Temple's bound for an excited level of H₈⁷⁺ as a piece of the simple cubic lattice

Nuclei 1–8, each of charge 1, are fixed at (0,1,0), (0,1,1), (1,0,0), (1,0,1), (1,1,1), (1,1,2), (1,2,1) and (2,1,1), in units of 3. An electron in ℝ³, at distances r₁, …, r₈ from them, has H = −½Δ − 1/r₁ − … − 1/r₈ in atomic units. We enclose the lowest level E that transforms like x−y under Cs, about the centroid, from a trial function's mean ⟨H⟩ and variance σ².

Bounds are rounded outwards (lower ones down, upper ones up), and gaps come from the printed numbers. Each basis's ⟨H⟩ and Eckart's numerator are rounded up, and ρ and Eckart's denominator down.

The point group Cs makes the sites within {1,3}, {2,4} and {7,8} equivalent. The distances, which the sums use unrounded, are
site | to 1 | to 2 | to 3 | to 4 | to 5 | to 6 | to 7 | to 8 | others' charge/distance, summed
1 | 0 | 3 | 4.24 | 5.20 | 4.24 | 6.71 | 5.20 | 6.71 | 1.49
2 | 3 | 0 | 5.20 | 4.24 | 3 | 4.24 | 4.24 | 6 | 1.73
5 | 4.24 | 3 | 4.24 | 3 | 0 | 3 | 3 | 3 | 2.14
6 | 6.71 | 4.24 | 6.71 | 4.24 | 3 | 0 | 4.24 | 4.24 | 1.57
7 | 5.20 | 4.24 | 6.71 | 6 | 3 | 4.24 | 0 | 4.24 | 1.55

All trial functions below have E's symmetry. If ρ is at most the next level of that symmetry, then ⟨(H−E)(H−ρ)⟩ ≥ 0, so E ≥ ⟨H⟩ − σ²/(ρ − ⟨H⟩) once ⟨H⟩ < ρ. Birman–Schwinger with N Sturmian shells on each of the 8 sites and a bounded tail certifies these floors under the first three such levels:
N | lowest | second | third | time
2 | −5.56 | −5.56 | −5.56 | 20 ms
4 | −2.94 | −2.91 | −2.90 | 30 ms
6 | −2.38 | −2.23 | −2.17 | 0.1 s
8 | −2.30 | −2.10 | −1.99 | 0.7 s
10 | −2.277 | −2.065 | −1.943 | 3.2 s
So take ρ = −2.07.

As a first trial function u, add up
3e^(−0.5rᵢ²) + 2e^(−3rᵢ²) for i = 1, and its negative for i = 3;
e^(−0.1rᵢ²) + 10e^(−0.5rᵢ²) + 6e^(−3rᵢ²) for i = 2, and its negative for i = 4;
e^(−0.5rᵢ²) + e^(−3rᵢ²) for i = 7, and its negative for i = 8.
With T = −½Δ and V = T − H, normalized u has ⟨T⟩ = 0.719, ⟨V⟩ = 2.890, ‖Tu‖² = 1.366, 2⟨Tu,Vu⟩ = 5.776 and ⟨V²⟩ = 9.510. So ⟨H⟩ is in [−2.172, −2.171] and σ² = ‖Hu‖² − ⟨H⟩² ≈ 1.366 − 5.776 + 9.510 − 4.713, from unrounded integrals, is at most 0.388, which gives E ≥ −2.172 − 0.388/0.101 ≥ −6.02.

Now give each site Gaussians with exponents 0.01×2.5ʲ, j = 0–32 for s, 0–16 for p, 0–7 for d and 2–5 for f, and keep their combinations of that symmetry; the interval integrals take 34 s. Temple uses the Ritz vector, and Lehmann's bound is Temple's maximized over the basis, which grows in j or in angular momentum, whichever gives the smaller σ². The split is the percentage of σ² within 0.12 of a site, from 0.12 to 1.2, and beyond 1.2 (uncertified).
basis | size | ⟨H⟩ | σ² ≤ | split | Temple | Lehmann | its gap/(−E)
s, j≤4 | 15 | −2.144 | 0.380 | 35/49/16 | −7.28 | −7.05 | 217%
sp, j≤4 | 70 | −2.223 | 0.257 | 40/52/8 | −3.91 | −3.53 | 58%
sp, j≤7 | 112 | −2.260 | 0.174 | 87/12/1 | −3.18 | −2.91 | 29%
sp, j≤11 | 168 | −2.261 | 0.0367 | 92/3/5 | −2.46 | −2.43 | 7.5%
sp, j≤16 | 238 | −2.2616 | 0.00622 | 58/13/29 | −2.295 | −2.290 | 1.3%
sp, j≤21 | 253 | −2.2616 | 0.00316 | 17/26/57 | −2.279 | −2.274 | 0.55%
spd, j≤21 | 405 | −2.26257 | 0.000515 | 71/9/20 | −2.2653 | −2.2651 | 0.11%
spd, j≤26 | 420 | −2.262572 | 0.000191 | 22/24/54 | −2.26357 | −2.26343 | 0.038%
spdf, j≤26 | 528 | −2.262599 | 5.18×10⁻⁵ | 71/9/20 | −2.26287 | −2.26286 | 0.012%
spdf, j≤32 | 546 | −2.2625991 | 1.80×10⁻⁵ | 16/27/57 | −2.262693 | −2.262678 | 0.0035%
In the last row Temple's bound is 1.80×10⁻⁵/0.193 ≈ 9.3×10⁻⁵ under ⟨H⟩, and beats the Sturmian floor −2.277.

Raising the top exponent from 238 to 23283 divides σ² by 5.9 and lifts Temple's bound by 0.17, while the unrounded ⟨H⟩ moves by 6×10⁻⁶. A missing cusp costs variance in proportion to (charge × ψ)² at the site. The best ψ has |ψ| = 0.11 at {1,3}, |ψ| = 0.36 at {2,4}, |ψ| < 0.0001 at {5}, |ψ| < 0.0001 at {6} and |ψ| = 0.094 at {7,8}, which, counting every site, predicts shares of 8%, 86%, <1%, <1% and 6%; within 0.12 of the sites, the row sp, j≤11 has 8%, 86%, <1%, <1% and 6%.

Leaving out some of the 546 functions moves the two unrounded bounds as follows:
left out | ⟨H⟩ rises by | Lehmann falls by
j>11 | 5.4×10⁻⁶ | 0.15
exponents up to 0.025 | 3.3×10⁻⁸ | 6.1×10⁻⁷
p | 0.0017 | 0.033
d | 0.00058 | 0.0059
f | 2.7×10⁻⁵ | 0.00057
those on {1,3} | 0.0047 | 0.014
those on {2,4} | 0.045 | 0.19
those on {5} | 0.00059 | 0.010
those on {6} | 2.0×10⁻⁵ | 0.00037
those on {7,8} | 0.0029 | 0.0027

The second level's floor from N = 4, −2.91, is under E itself and can't serve as ρ. With ρ = −2.23 from N = 6, Temple's last gap would be 0.00055 in place of 9.3×10⁻⁵. Lehmann's method with two levels under ρ = −1.95 gives E ≥ −2.262648. Its floor for the second level of this symmetry, with the second Ritz value, puts that level in [−2.04173, −2.04155], which is [0.22086, 0.22110] above E. By Eckart's inequality, at most (⟨H⟩ − E)/(ρ − E) ≤ 4.9×10⁻⁵/0.192 ≤ 0.00026 of the last Ritz vector's squared norm lies outside the true state. Altogether −2.262648 ≤ E ≤ −2.2625991.